A wire with four sharp bends

A hard-walled strip of width 1 has mitred corners. Its centre line comes from infinity, turns 45° left at A, runs 1.5, turns 120° right at B, runs 1.5, turns 30° left at C, runs 1.5, turns 30° left at D, and goes on for ever. Bound the eigenvalues λₙ of −∇² below the continuum's edge π².

Bounds are rounded outwards (lower ones down, upper ones up). Gaps and binding energies come from the printed numbers.

A 60° sector of radius 2 fits into the outer corner at B, out to the inner corner. The first zero of J₃ is below 6.381, so λ₁ ≤ (6.381/2)² ≤ 10.18, too high to show binding.

Let the two leads start 1/4 beyond the first and last inner corners. Cut each lead off. A hard wall at the cut raises the levels. A Robin wall with the coefficient κ = √(t − ε), where t is that lead's threshold, can only lower any level that lies below the energy ε. With ε at the edge, finite elements (Lehmann–Goerisch from below, Ritz from above) bracket the count:

lead kept, in widths | Robin levels ≥ | hard levels ≤ | count | time
0 | 7.806, 10.01 | 7.950, 11.12 | 1 | 0.5 s
1/2 | 7.859, 9.976 | 7.895, 10.70 | 1 | 0.2 s
3/2 | 7.874, 9.934 | 7.879, 10.30 | 1 | 0.3 s

Putting ε at the level gives the lower bound below, and trial tails that decay at the rate κ give the upper one. Binding is the edge minus the upper bound.

n | κ | lower | upper | binding/edge | gap/binding
1 | 1.411 | 7.87698 | 7.87729 | 20.2% | 0.016%

So exactly one level lies below the edge. By the same method, a lone bend has its lowest level in [9.8597, 9.8599] at 30°, [9.8208, 9.8210] at 45° and [7.9131, 7.9186] at 120°. So by the upper bounds λ₁ binds 1.02 times as strongly as the sharpest bend alone. The table gives the trial probabilities (uncertified).

n | AB | BC | CD | both ends
1 | 47.9% | 46.9% | 2.3% | 2.9%